Ground-state conditions that use the Hamiltonian: 8 electrons in 6 orbitals of the molecule CCNN=O

The molecule C₂H₆N₂O (SMILES CCNN=O, with its heavy atoms numbered from the left). Bond lengths in Å: N3–N4 1.30; N4–O 1.23. We keep 8 electrons in 6 delocalized RHF/6-31G orbitals, named by their main parts, and freeze the other 32. Filled in the mean field: 1 = σ(N4–O) + s(O), 2 = σ(N4–O) − s(O), 3 = π(N4–O), 4 = p(O). Empty: 5 = π*(N3–N4–O), 6 = σ*(N4–O).

H = Σ h_pq E_pq + ½ Σ (pq|rs)(E_pq E_rs − δ_qr E_ps), where E_pq = a_p†a_q + b_p†b_q, and a and b annihilate up and down electrons. Our bounds are for this finite model, defined by these rounded integrals, with h_pq = h_qp, (pq|rs) = (qp|rs) = (rs|pq) and all others zero. Repulsion integrals under 3 were replaced by their mean field. All energies are in millihartree.
h11 = −5909, h22 = −5069, h33 = −4625, h44 = −5012, h55 = −3564, h66 = −4193, h12 = 62, h14 = 13, h16 = 686, h24 = 6, h26 = 316, h35 = −763, h46 = −32
(11|11) = 808, (11|22) = 654, (11|33) = 642, (11|44) = 696, (11|55) = 541, (11|66) = 751, (22|22) = 744, (22|33) = 589, (22|44) = 672, (22|55) = 482, (22|66) = 633, (33|33) = 597, (33|44) = 598, (33|55) = 507, (33|66) = 604, (44|44) = 776, (44|55) = 456, (44|66) = 622, (55|55) = 565, (55|66) = 575, (66|66) = 770
(12|12) = 120, (13|13) = 99, (14|14) = 112, (15|15) = 35, (16|16) = 145, (23|23) = 47, (24|24) = 64, (25|25) = 37, (26|26) = 120, (34|34) = 28, (35|35) = 153, (36|36) = 30, (45|45) = 12, (46|46) = 33, (56|56) = 36
(11|12) = 62, (11|16) = −115, (11|24) = −3, (11|26) = 6, (11|35) = 90, (11|46) = 5, (22|12) = −62, (22|16) = −51, (22|26) = −86, (22|35) = 125, (22|46) = 3, (33|12) = −6, (33|14) = −3, (33|16) = −77, (33|26) = −16, (33|35) = 91, (33|46) = 4, (44|12) = −66, (44|14) = −7, (44|16) = −142, (44|26) = −79, (44|35) = 157, (44|46) = 8, (55|12) = 57, (55|16) = 16, (55|26) = 64, (55|35) = −46, (66|12) = 84, (66|14) = −4, (66|16) = −56, (66|26) = 38, (66|35) = 28, (66|46) = 4
(12|16) = 37, (12|26) = 94, (12|35) = −87, (13|15) = 33, (13|23) = −27, (13|25) = −47, (13|36) = −19, (13|56) = −42, (14|24) = −57, (14|46) = −43, (15|23) = −31, (15|25) = −10, (15|36) = −25, (16|26) = 75, (16|35) = −101, (16|46) = −4, (23|25) = 22, (23|36) = 9, (23|56) = −10, (24|46) = 6, (25|36) = −6, (25|56) = 21, (26|35) = −97, (34|45) = 17, (35|46) = 3

We want to raise a lower bound on the energy E of the lowest singlet by using that it is an eigenstate, and not just any state. The variational 2-RDM (two-electron reduced density matrix) lower bound, or bootstrap, is a semidefinite program. Its unknowns are the one- and two-body moments (expectation values), and it minimizes ⟨H⟩ under conditions that the true state meets. The moments that it finds, the minimizer, need not be those of any state. They can be taken real, and averaged over spin rotations and the changes of orbitals' signs that leave H unchanged. They obey the sum rules ⟨N⟩ = 8, ⟨E_pq N⟩ = 8⟨E_pq⟩ and ⟨S²⟩ = 0, with ⟨b_p†a_q S₊⟩ = 0 since S₊ = Σ a_p†b_p annihilates a singlet. The usual conditions are ⟨O†O⟩ ≥ 0 for every O that removes two electrons (the P condition), adds two (Q) or moves one (G), and each splits into a singlet and a triplet block by the spin of O. We first tried the removal, attachment and spin-flip conditions below on top of P, Q and G, with thresholds just under the exact ones, but together they closed under 1% of the gap. So, to give them more to do, we start with P and G alone. At each step we try further conditions, going on to larger ones, up to a limit, if none gains much. We shortlist them by their results, and from that list keep the cheapest that gains at least nine tenths as much as the best.

For orbital 1, say, α1 = a1†a1, β1 = b1†b1, α1′ = 1 − α1, n1 = E11, m1 = 2 − n1, S1 is its spin, and z1, s1 and d1 project on zero, single and double occupation. A configuration lists the number of electrons in each orbital. The upper bound comes from a trial state, here the lowest singlet eigenvector, at −23915.505. Its main configurations, with their weights rounded down, are 222200 94.6%, 220220 2.4%, 211211 0.92%, 221210 0.68%, 121211 0.51%, 202202 0.23%. Numbers are computed in floating point unless they are called proved. Proved bounds are rounded outwards. Unproved energies and gains can be off by 1 in their last digit, as we round them so that they add up. Working uses the printed numbers, an expectation value given without working uses the unrounded moments, and a 0 may be a small number rounded.

If O takes the state into sectors whose energies are all at least E + Δ, then ⟨O†[H, O]⟩ ≥ Δ⟨O†O⟩. With O a combination of single annihilators (removal) or creators (attachment), this is a matrix condition on the two-body moments, as in the extended Koopmans theorem. For spin flips, O is a combination of the a_p†b_q, and we add the same inequality for O†, which cancels the three-body terms.

We need proved thresholds Δ. The trial state proves E ≤ −23915.505, and P, Q and G prove these bounds on the neighbouring sectors, all rounded outwards.
Removing an electron gives a doublet, at least −23451.135. So removal energies are at least −23451.135 − (−23915.505) ≥ 464.
Adding an electron gives a doublet, at least −23713.146. So attachment energies are at least −23713.146 − (−23915.505) ≥ 202.
Flipping a spin gives a triplet, at least −23733.543. So spin-flip energies are at least −23733.543 − (−23915.505) ≥ 181.

Step 1. P and G give −23930.148, which leaves a gap of 14.643. We show a few of the moments, rounded, in units of 10⁻³. We mostly pick ones that differ a lot from the trial state's, or that a test below depends on.
moment | meaning | trial state | minimizer
m4 | holes in p(O) | 1 | 17
n5 | electrons in π*(N3–N4–O) | 73 | 98
m2n5 | holes in orbital 2 times electrons in π*(N3–N4–O) | 13 | 26
m3n5 | holes in π(N4–O) times electrons in π*(N3–N4–O) | 122 | 158
E61² | a pair from orbital 1 to σ*(N4–O) | −80 | −144
E62² | a pair from orbital 2 to σ*(N4–O) | −97 | −150
E24E41 | electrons from p(O) to orbital 2 and from orbital 1 to p(O) | 0 | −5
Against the trial state, the minimizer changes the terms of H that move no electrons by +25.60. Among the others, it saves most on moving a pair from orbital 1 to σ*(N4–O) (−9.31), then a pair from orbital 2 to σ*(N4–O) (−6.32), then a pair from π(N4–O) to π*(N3–N4–O) (−4.78).
With K = n5 + n6 electrons excited, ⟨K(K − 1)⟩/⟨K⟩ would be 1 for double excitations alone. It is 0.98 in the trial state and 1.20 in the minimizer, whose excitations come in larger bunches.

The largest Δ at which each condition holds in the trial state is 537 for removal, 207 for attachment and 196 for spin flips, and in the minimizer 547, 217 and −18. That leaves out the eigenvectors of the right-hand side's matrix with eigenvalues under 0.0001.

At each step we search separately for broken removal, attachment and spin-flip inequalities, and reserve up to two numbered tests for them in this step, and up to one in each later step, even if other kinds of test promise more. To find the other numbered tests, we scan thousands of simple inequalities at the minimizer, and pick a few that it breaks, favouring short ones with a large estimated gain.

(1) This tests the energy of flipping a spin in p(O), with O = a4†b4. We write out the commutator's largest terms, with the moments as plain numbers, and add the others last.
⟨[O†, [H, O]]⟩ = ⟨152 E24E41 − 76 E21m4 + (224/3) S3·S4 + (896/3) S1·S4 − (136/3) E54E43 + (512/3) S2·S4 + (344/3) E64E41 + …⟩ = 152(−0.0047) − 76(−0.0081) + (224/3)(−0.0063) + (896/3)(0.0014) − (136/3)(−0.0063) + (512/3)(−0.0015) + (344/3)(−0.0012) + 0.09 ≈ −0.17
⟨O†O + OO†⟩ = ⟨m4 − 2 z4⟩ = 0.0111
With Δ = 181, ⟨[O†, [H, O]]⟩ − Δ⟨O†O + OO†⟩ = −0.17 − 181(0.0111) ≈ −2.18, which is impossible. The trial state gives 0.03.

(2) An odd number of electrons in orbital 2, π(N4–O), p(O) and π*(N3–N4–O) leaves a net spin. With Y = m2 + m3 + m4 − n5 − 1 and T = S2 + S3 + S4 + S5, Y + 2Tz is odd, so its square is at least 1, and averaging over rotations gives 3Y² + 4T² ≥ 3.
⟨Y²⟩ = ⟨1 − m2 − m3 − m4 + 3 n5 + 2 z2 + 2 z3 + 2 z4 + 2 d5 + 2 m2m3 + 2 m2m4 − 2 m2n5 + 2 m3m4 − 2 m3n5 − 2 m4n5⟩ = 1000 − 23 − 87 − 17 + 3(98) + 2(4) + 2(29) + 2(3) + 2(39) + 2(25) + 2(−6) − 2(26) + 2(1) − 2(158) − 2(5) = 979
⟨T²⟩ = ⟨¾ s2 + ¾ s3 + ¾ s4 + ¾ s5 + 2 S2·S3 + 2 S2·S4 + 2 S2·S5 + 2 S3·S4 + 2 S3·S5 + 2 S4·S5⟩ = ¾(15) + ¾(30) + ¾(11) + ¾(20) + 2(−2) + 2(−2) + 2(1) + 2(−6) + 2(−14) + 2(−2) = 7
⟨3Y² + 4T² − 3⟩ = 3(979) + 4(7) − 3000 = −35, which is impossible. The trial state gives 10.3. Mixing in 35/45.3 ≈ 77% of the trial state would repair it, so alone it can close at most that much of the gap.

Erdahl's T1 condition is ⟨O†O + OO†⟩ ≥ 0 for any sum O of products of three annihilators. The three-body terms cancel. T2 is like T1, but for products of a creator followed by two annihilators. Braces limit O to some orbitals. Three sets in braces give the orbitals for each of O's three factors. Doublet or quartet limits O to that spin.
A condition's cost is its number of Lagrange multipliers: one for an equation or inequality, and r(r + 1)/2 for each spin block with r rows, which makes 2034 for P, Q and G. Its least eigenvalue is that of its matrix at the current minimizer, in the moments' units, with a row for each distinct product of operators. Its gain is the rise in the bound when we add it and solve again.
To search for good orbitals for a type of condition, we estimate the gains of many choices, solve with up to three of the most promising, and list the best. Other candidates may just take the orbitals of a numbered test. In all we solve with 13 conditions, and list 9.
condition | cost | least eigenvalue | gain
(2) alone | 1 | – | 0.422
(1) alone | 1 | – | 0.224
attachment energies ≥ 202 | 21 | – | 0.000
removal energies ≥ 464 | 21 | – | 0.000
quartet T1 on {1,2,3,5,6} | 55 | −1.4 | 0.167
T2 on {3,6}†{6}{1,2,5} | 99 | −5.0 | 1.651
triplet Q | 120 | −3.5 | 3.037
singlet Q | 231 | −44 | 10.515
spin-flip energies ≥ 181 | 666 | – | 1.587
We keep singlet Q, and the gap falls to 4.128.

Step 2. The unit is now 10⁻⁴.
moment | meaning | trial state | minimizer
m4 | holes in p(O) | 7 | 36
n5 | electrons in π*(N3–N4–O) | 733 | 789
m3n5 | holes in π(N4–O) times electrons in π*(N3–N4–O) | 1223 | 1341
S1·S5 | spin correlation of orbital 1 and π*(N3–N4–O) | 13 | 20
E61² | a pair from orbital 1 to σ*(N4–O) | −797 | −971
⟨K(K − 1)⟩/⟨K⟩ is 1.13, against 0.98 in the trial state.

(3) This tests the amplitude for moving two electrons from π(N4–O) and π*(N3–N4–O) to orbital 1 and σ*(N4–O) with the Q operators u = b1†b6† and v = b3†b5†.
⟨u†u⟩ = ⟨β1′β6′⟩ = ⟨½ m1 − ¼ m1n6 + ⅓ S1·S6⟩ = ½(113) − ¼(194) + ⅓(−30) = −2, which is already impossible
⟨v†v⟩ = ⟨β3′β5′⟩ = ⟨½ m3 − ¼ m3n5 + ⅓ S3·S5⟩ = ½(751) − ¼(1341) + ⅓(−136) ≈ −5.1, which is already impossible
⟨u†v⟩ = ⟨b1†b6†b5b3⟩ = ⟨⅙ E13E65 − ⅙ E63E15⟩ = ⅙(63) − ⅙(3) = 10
For O = u − v, ⟨O†O⟩ = −2 + (−5.1) − 2(10) = −27.1, which is impossible. The trial state gives 2.4.

(4) The spin of π*(N3–N4–O) can couple to orbital 1 only while that holds one electron, and S1·S5 is −¾ in a singlet and ¼ in a triplet. So S1·S5 ≤ ¼ s1.
⟨¼ s1 − S1·S5⟩ = ¼(58) − 20 = −5.5, which is impossible. The trial state gives 4.9.

We can ask that a few orbitals have a positive reduced density matrix, with only the electron numbers and spins that the other orbitals can complete. Its higher moments are new unknowns, shared with any other condition on those orbitals. The stability condition is ⟨[O†, [H, O]]⟩ ≥ 0 for every combination O of the E_pq, which keeps N and S and so can't lower the energy. A density matrix has a row for each allowed state. Higher moments are chosen to make the least eigenvalue as large as possible, even where kept conditions share them.
We solve with 14 conditions, and list 10.
condition | cost | least eigenvalue | gain
(3) alone | 1 | – | 0.696
quartet T1 on {1,2,3,4} | 10 | 9512 | 0.000
density matrix of {1,5} | 15 | −2.5 | 0.066
removal energies ≥ 464 | 21 | – | 0.000
attachment energies ≥ 202 | 21 | – | 0.000
(4) for every choice of orbitals | 30 | – | 0.066
T2 on {2,6}†{3,5}{3,5} | 39 | −15 | 0.204
triplet Q | 120 | −17 | 1.363
stability condition | 666 | – | 0.000
spin-flip energies ≥ 181 | 666 | – | 0.204
We keep triplet Q, and the gap falls to 2.765.

Step 3.
moment | meaning | trial state | minimizer
n5 | electrons in π*(N3–N4–O) | 733 | 795
z4 | p(O) empty | 4 | 6
m3n5 | holes in π(N4–O) times electrons in π*(N3–N4–O) | 1223 | 1348
S4·S5 | spin correlation of p(O) and π*(N3–N4–O) | 0 | −5
E62E53 | electrons from orbital 2 to σ*(N4–O) and from π(N4–O) to π*(N3–N4–O) | 1842 | 1950

(5) The spin of p(O) can't pair fully with π(N4–O) and π*(N3–N4–O) at once. They have spin j ≤ 1, and its product with a spin ½ is at least −(j + 1)/2. So S4·(S3 + S5) ≥ −s4.
⟨s4 + S3·S4 + S4·S5⟩ = 4 + (−1) + (−5) = −2, which is impossible. The trial state gives 0.2.

We solve with 32 conditions, and list 12. From a long list like this one we also drop some at random, but never the best of all.
condition | cost | least eigenvalue | gain
(3) alone | 1 | – | 0.000
(5) alone | 1 | – | 0.023
attachment energies ≥ 202 | 21 | – | 0.000
removal energies ≥ 464 | 21 | – | 0.000
T2 on {1,2,6}†{3,5}{3,5} | 84 | −24 | 0.237
density matrix of {3,4,5} | 91 | −0.25 | 0.034
T1 on {2,3,5,6} | 220 | −12 | 0.163
quartet T2 on {1,3,5,6}†{1,5,6}{2,5,6} | 300 | −12 | 0.574
density matrix of {1,2,3,6} | 507 | −0.47 | 0.744
spin-flip energies ≥ 181 | 666 | – | 0.002
T2 on {3,5,6}†{1,6}{1,2,5} | 681 | −8.8 | 0.316
T1 on {1,2,3,5,6} | 875 | −32 | 0.863
The last addition has cut the gain of (3) from 0.696 to 0.000. We keep T1 on {1,2,3,5,6}, and the gap falls to 1.902.

Step 4.
moment | meaning | trial state | minimizer
m4 | holes in p(O) | 7 | 27
z4 | p(O) empty | 4 | 11
m4n5 | holes in p(O) times electrons in π*(N3–N4–O) | 3 | 36
E41² | a pair from orbital 1 to p(O) | 15 | 27
E62E53 | electrons from orbital 2 to σ*(N4–O) and from π(N4–O) to π*(N3–N4–O) | 1842 | 1913
Against the trial state, the minimizer changes the terms of H that move no electrons by +3.96. Among the others, it saves most on moving two electrons from orbital 2 and π(N4–O) to π*(N3–N4–O) and σ*(N4–O) (−1.35), then a pair from π(N4–O) to π*(N3–N4–O) (−1.26), then two electrons from orbital 1 and π(N4–O) to π*(N3–N4–O) and σ*(N4–O) (−0.97).

(6) This tests the amplitude for moving a pair from orbital 1 to p(O) with the T2 operators u = E15a4, v = E41a5, w = E45a1 and x = E14a5, writing (u,v) for ⟨u†v + vu†⟩.
(u,u) = ⟨m4 − ½ m1m4 + ½ m1n5 − ½ m4n5 − 2 S1·S5⟩ = 27 − ½(11) + ½(71) − ½(36) − 2(15) = 9
(v,v) = ⟨m1 − ½ m1m4 − ½ m1n5 + ½ m4n5 − 2 S1·S4⟩ = 109 − ½(11) − ½(71) + ½(36) − 2(2) = 82
(w,w) = ⟨m1 − ½ m1m4 − ½ m1n5 + ½ m4n5 − 2 S4·S5⟩ = 109 − ½(11) − ½(71) + ½(36) − 2(−6) = 98
(x,x) = ⟨m4 − ½ m1m4 + ½ m1n5 − ½ m4n5 − 2 S1·S4⟩ = 27 − ½(11) + ½(71) − ½(36) − 2(2) = 35
(u,v) = ⟨−½ E41²⟩ = −½(27) = −13.5
(u,w) = ⟨−½ E41²⟩ = −½(27) = −13.5
(u,x) = ⟨−½ m4 + ¼ m1m4 − ¼ m1n5 + ¼ m4n5 + S1·S4 + S1·S5 − S4·S5⟩ = −½(27) + ¼(11) − ¼(71) + ¼(36) + 2 + 15 − (−6) = 3.5
(v,w) = ⟨−½ m1 + ¼ m1m4 + ¼ m1n5 − ¼ m4n5 + S1·S4 − S1·S5 + S4·S5⟩ = −½(109) + ¼(11) + ¼(71) − ¼(36) + 2 − 15 + (−6) = −62
(v,x) = ⟨E41²⟩ = 27
(w,x) = ⟨−½ E41²⟩ = −½(27) = −13.5
For O = 9u + 5v + 4w − 2x, (O,O) = 81(9) + 25(82) + 16(98) + 4(35) + 90(−13.5) + 72(−13.5) − 36(3.5) + 40(−62) − 20(27) − 16(−13.5) = −630, which is impossible. The trial state gives 1097.

(7) W = S4·S5 − S1·S4 vanishes unless p(O) has an unpaired electron. If only orbital 5 has one too, W ≥ −¾, and if only 1 has, W ≥ −¼. If both have, W is 0 in the quartet and ±½√3 in the doublets. So, rounding down, W ≥ −⅞ s4.
⟨⅞ s4 + S4·S5 − S1·S4⟩ = ⅞(4) + (−6) − 2 = −4.5, which is impossible. The trial state gives 0.2.

We solve with 12 conditions, and list 10.
condition | cost | least eigenvalue | gain
(7) alone | 1 | – | 0.028
removal energies ≥ 464 | 21 | – | 0.000
attachment energies ≥ 202 | 21 | – | 0.000
T2 on {1,4}†{5}{1,4} | 46 | −2.9 | 0.032
density matrix of {1,4,5} | 91 | −0.49 | 0.066
quartet T1 | 210 | 1.7 | 0.000
T2 on {1,4,5} | 423 | −2.9 | 0.033
density matrix of {1,2,3,6} | 507 | −0.36 | 0.554
spin-flip energies ≥ 181 | 666 | – | 0.000
T2 on {1,2,6}†{3,5}{1,2,6} | 837 | −5.0 | 0.457
We keep the density matrix of {1,2,3,6}, and the gap falls to 1.348.

Step 5.
moment | meaning | trial state | minimizer
m4 | holes in p(O) | 7 | 17
z4 | p(O) empty | 4 | 8
m4n5 | holes in p(O) times electrons in π*(N3–N4–O) | 3 | 23
S3·S4 | spin correlation of π(N4–O) and p(O) | 0 | 2
E62E53 | electrons from orbital 2 to σ*(N4–O) and from π(N4–O) to π*(N3–N4–O) | 1842 | 1943

(8) W = S4·S5 − 2 S3·S4 vanishes unless p(O) has an unpaired electron. If only orbital 5 has one too, W ≥ −¾, and if only 3 has, W ≥ −½. If both have, W is −¼ in the quartet and ¼ ± ½√7 in the doublets. So, rounding down, W ≥ −(9/8) s4.
⟨(9/8) s4 + S4·S5 − 2 S3·S4⟩ = (9/8)(1) + (−2) − 2(2) ≈ −4.9, which is impossible. The trial state gives 0.3.

We solve with 27 conditions, and list 12.
condition | cost | least eigenvalue | gain
attachment energies ≥ 202 | 21 | – | 0.000
removal energies ≥ 464 | 21 | – | 0.000
(8) for every choice of orbitals | 120 | – | 0.023
quartet T1 | 210 | 0.83 | 0.000
spin-flip energies ≥ 181 | 666 | – | 0.000
T1 on {1,2,4,5,6} | 875 | −1.6 | 0.042
density matrices of {1,3,4,5} and {2,3,4,5} | 1014 | −0.16 | 0.133
quartet T2 on {1,2,3,6}†{1,3,4,5,6}{2,3,4,5,6} | 1830 | −3.5 | 0.243
T2 on {1,2,3}†{3,5,6}{1,2,5,6} | 2208 | −3.3 | 0.137
all of T1 | 2695 | −4.8 | 0.270
T2 on {1,2,3,5,6}†{2,5,6}{1,3,5,6} | 6085 | −8.5 | 0.392
T2 on {1,3,4,5,6}†{2,3,5,6}{1,3,4,5,6} | 14575 | −10 | 0.546
We keep T2 on {1,3,4,5,6}†{2,3,5,6}{1,3,4,5,6}, and the gap falls to 0.802.

How much does the threshold matter? The least spin-flip energy, from the sectors' lowest eigenvalues, is 190.6. We impose the spin-flip condition with several thresholds, valid or not.
Δ | bound at the start | with our other additions
−19 | −23930.148 | −23916.307
181 | −23928.561 | −23916.307
200 | −23928.028 | −23916.265
215 | −23927.454 | −23915.348
295 | −23871.647 | over 100 above the trial state
From Δ = 215 on, a result lies above the trial state's −23915.505. So a threshold that is only guessed can give a false bound.

T2′ extends T2 by letting each of its two squares add its own single annihilators, on any of the same orbitals, to O.
Our five additions cost 16308. Leaving out each addition in turn would lose 1.117, 0.003, 0.007, 0.201 and 0.546. For comparison, P, Q and G leave 2.765 alone, or 0.092 with all of T2′.

For the conditions that we kept, the Lagrange multipliers write H as a constant plus terms with nonnegative expectation values (a sum-of-squares certificate, too long to print). Rounding them and the trial state, checking in exact arithmetic and rounding the result outwards proves −23916.308 ≤ E ≤ −23915.505.
Evaluating the certificate in the trial state shows where the remaining gap is, rounded so as to add up: 0.070 in P, 0.492 in G, 0.073 in singlet Q, 0.005 in triplet Q, 0.012 in T1 on {1,2,3,5,6}, 0.013 in the density matrix of {1,2,3,6} and 0.137 in T2 on {1,3,4,5,6}†{2,3,5,6}{1,3,4,5,6}.